Heat-bath dynamics of sequences of 5 letters with forbidden neighbours

Each site of an infinite chain holds one of a, b, c, d, e. There may be no string ae, bd, cc, ce, db, ea or ec. All allowed configurations have equal weight. At rate 1 each site is redrawn given all the others. Bound the generator's gap Δ in equilibrium.

All bounds are rounded outwards (lower ones down, upper ones up). The percentage width comes from the printed bounds, as does the percentage after “at least”, which is rounded down.

Minus the generator is H = Σhᵢ, with projectors hᵢ = 1 − (conditional average over site i). In each context, with a dot for that site, the odds of a:b:c:d:e are
1:1:1:1:0 in a·a
1:1:1:0:0 in a·b b·a
1:1:0:1:0 in a·c c·a c·c
1:0:1:1:0 in a·d d·a
0:1:0:1:0 in a·e c·e e·a e·c
1:1:1:0:1 in b·b
1:1:0:0:0 in b·c c·b
1:0:1:0:1 in b·d d·b
0:1:0:0:1 in b·e e·b
1:0:0:1:0 in c·d d·c
1:0:1:1:1 in d·d
0:0:0:1:1 in d·e e·d
0:1:0:1:1 in e·e
The moves connect all fillings of 2 or more sites, so only constants are invariant.

Path coupling gives Δ ≥ κ if a one-site difference between two copies always heals faster, by κ, than it spreads. The same update rule extends to forbidden configurations, so the copies may pass through those. The difference heals at rate 1, and spreads at the total variation by which it shifts a neighbour's law. When the site beyond is a, b, c, d, e, that is:
difference | either side | worst total
a/b | 1/4, 1/4, 1/3, 1/3, 1/2 | 1
a/c | 1/4, 1/3, 0, 1/3, 0 | 2/3
a/d | 1/4, 1/3, 1/3, 1/4, 1/2 | 1
a/e | 1/2, 2/3, 1/3, 2/3, 1/3 | 4/3
b/c | 1/3, 1/2, 1/3, 2/3, 1/2 | 4/3
b/d | 1/3, 1/4, 1/2, 1/4, 1/2 | 1
b/e | 2/3, 1/2, 1/2, 2/3, 1/3 | 4/3
c/d | 1/3, 2/3, 1/3, 1/2, 1/2 | 4/3
c/e | 1/3, 1/2, 1/3, 1/2, 1/3 | 1
d/e | 2/3, 2/3, 1/2, 1/2, 1/3 | 4/3
So κ = 1 − 4/3 = −1/3, which fails.

On 2 free sites (in parentheses) between fixed ones, the slowest blocks of H are
a(ab,ad,bb,be,cb,cd,dd,de)e (and 1 more with this spectrum): [[7,−3,−2,0,−2,0,0,0], [−3,7,0,0,0,−2,−2,0], [−2,0,7,−3,−2,0,0,0], [0,0,−3,6,0,0,0,−3], [−2,0,−2,0,7,−3,0,0], [0,−2,0,0,−3,7,−2,0], [0,−2,0,0,0,−2,7,−3], [0,0,0,−3,0,0,−3,6]]/6, characteristic polynomial x(x − 1)(x − 2)²(3x² − 6x + 2)(6x² − 12x + 5), eigenvalues 0, (3 − √3)/3, (6 − √6)/6, 1, (6 + √6)/6, …
b(ab,ad,bb,be,cb,cd,eb,ed,ee)e (and 3 more with this spectrum): [[15,−6,−3,0,−3,0,−3,0,0], [−6,14,0,0,0,−4,0,−4,0], [−3,0,15,−6,−3,0,−3,0,0], [0,0,−6,12,0,0,0,0,−6], [−3,0,−3,0,15,−6,−3,0,0], [0,−4,0,0,−6,14,0,−4,0], [−3,0,−3,0,−3,0,17,−4,−4], [0,−4,0,0,0,−4,−4,16,−4], [0,0,0,−6,0,0,−4,−4,14]]/12, characteristic polynomial x(x − 1)(x − 2)³(144x⁴ − 576x³ + 818x² − 484x + 99), eigenvalues 0, 0.456, 0.847, 1, 1.15, …

The transfer matrix on a, b, c, d, e is [[1,1,1,1,0], [1,1,1,0,1], [1,1,0,1,0], [1,0,1,1,1], [0,1,0,1,1]]. From (x − 1)(x⁴ − 3x³ − 4x² + 5x + 3) = 0 its top eigenvalue is 3.659, with eigenvector (1, 0.9366, 0.7853, 0.9366, 0.7046). Unrounded, these give P(a) = 0.259, P(b) = 0.227, P(c) = 0.159, P(d) = 0.227, P(e) = 0.128.

Upper bounds. A test function Σₓe^(ikx)uₓ gives Δ ≤ f/S, its Dirichlet form over its variance, per site. Below, [w] is 1 where the string w occurs and 0 elsewhere. For u = [e] at k = 0, f sums probability × rate × |change|² over one direction of each move that contributes: b(e→a)b 0.01695 × 1/4 × 1; b(e→a)d 0.01695 × 1/3 × 1; b(e→b)b 0.01695 × 1/4 × 1; b(e→b)e 0.01275 × 1/2 × 1; b(e→c)b 0.01695 × 1/4 × 1; b(e→c)d 0.01695 × 1/3 × 1; d(e→a)b 0.01695 × 1/3 × 1; d(e→a)d 0.01695 × 1/4 × 1; d(e→c)b 0.01695 × 1/3 × 1; d(e→c)d 0.01695 × 1/4 × 1; d(e→d)d 0.01695 × 1/4 × 1; d(e→d)e 0.01275 × 1/2 × 1; e(e→b)b 0.01275 × 1/2 × 1; e(e→b)e 0.009590 × 1/3 × 1; e(e→d)d 0.01275 × 1/2 × 1; e(e→d)e 0.009590 × 1/3 × 1. S is the Fourier sum of the covariances at all distances, and both come from unrounded values. The best few distinct bounds from each length of string, with k the best multiple of π/2 or π/3 for each u:
u | mean | covariance at distance 0, 1, … | k | S | f | Δ ≤
[e] | 0.128 | 0.112, 0.0186, 0.0123 | 0 | 0.181 | 0.0799 | 0.442
[a] − [e] | 0.130 | 0.370, 0.0888, 0.0346 | 0 | 0.6489 | 0.2868 | 0.442
[b] − [c] | 0.0673 | 0.382, −0.0465, 0.0422 | π | 0.591 | 0.290 | 0.491
[b] − [d] | 0 | 0.454, 0.124, 0.0339 | 0 | 0.795 | 0.367 | 0.462
[be] | 0.0466 | 0.0445, −0.00218, 0.00131 | 0 | 0.04248 | 0.04255 | 1.01
[ee] | 0.0351 | 0.0339, 0.00836, 0.00139 | 0 | 0.05574 | 0.05107 | 0.917
Optimizing u on 2, 3, 4 sites (13, 48, 175 parameters, 0.2 s) gives Δ ≤ 0.317, 0.303, 0.302 at k = π.

Lower bounds. Let εₘ be the least nonzero level of m consecutive terms with the worst fixed boundary. Terms more than 1 apart commute, so their products are ≥ 0, and ‖h‖ ≤ 1. Squaring the block and adding its translates, as Knabe did, then gives Δ ≥ (mεₘ − 1)/(m − 1). Gosset and Mozgunov's weights j(m + 1 − j) on the terms give (25/21)(ε₄ − 1/5) at m = 4. More flexibly, a semidefinite program makes Σᵢⱼhᵢhⱼ/(m − |i − j|) − γΣhᵢ/m + Y⊗1 − 1⊗Y ≥ 0 on the block, where Y acts on the excited states of m − 1 terms, within each class of strings that they connect. Over all translates Y cancels and only distant products are missing, so H² ≥ γH and Δ ≥ γ.
m | largest matrix | εₘ ≥ | that boundary | Knabe | Gosset–Mozgunov | unknowns in Y | γ | seconds
2 | 13 | 0.4226 | a…e | none | none | 60 | fails (≈ −0.080) | 0.1
3 | 47 | 0.3682 | e…e | 0.0523 | 0.0947 | 1084 | 0.278 | 1
4 | 170 | 0.3602 | a…e | 0.146 | 0.190 | – | not run | 0.3

What mattered at m = 3. Each version of that inequality is limited by a worst block state (uncertified), whose products at distance 0, 1, … add up to about the best γ, in units of its energy. With Y = 0 it has 23, 54, 23% of its energy on successive terms, whereas Y forces equal shares.
version | % of its energy in the leading contexts | products by distance | γ
Y = 0 | e·e: 29, b·b: 17, d·d: 17, b·d: 7, the rest: 30 | 1.0000, −0.9597, 0.0596 | 0.0998
no products beyond distance 1 | b·b: 23, d·d: 23, e·e: 19, b·e: 5, the rest: 30 | 1.0000, −0.9781 | 0.0218
full | a·a: 10, b·b: 10, d·d: 10, a·b: 6, the rest: 64 | 1.000, −0.762, 0.040 | 0.278

So 0.278 ≤ Δ ≤ 0.302, a width of 7.9% of the upper bound. The level ε₄ exceeds Δ by at least 19%.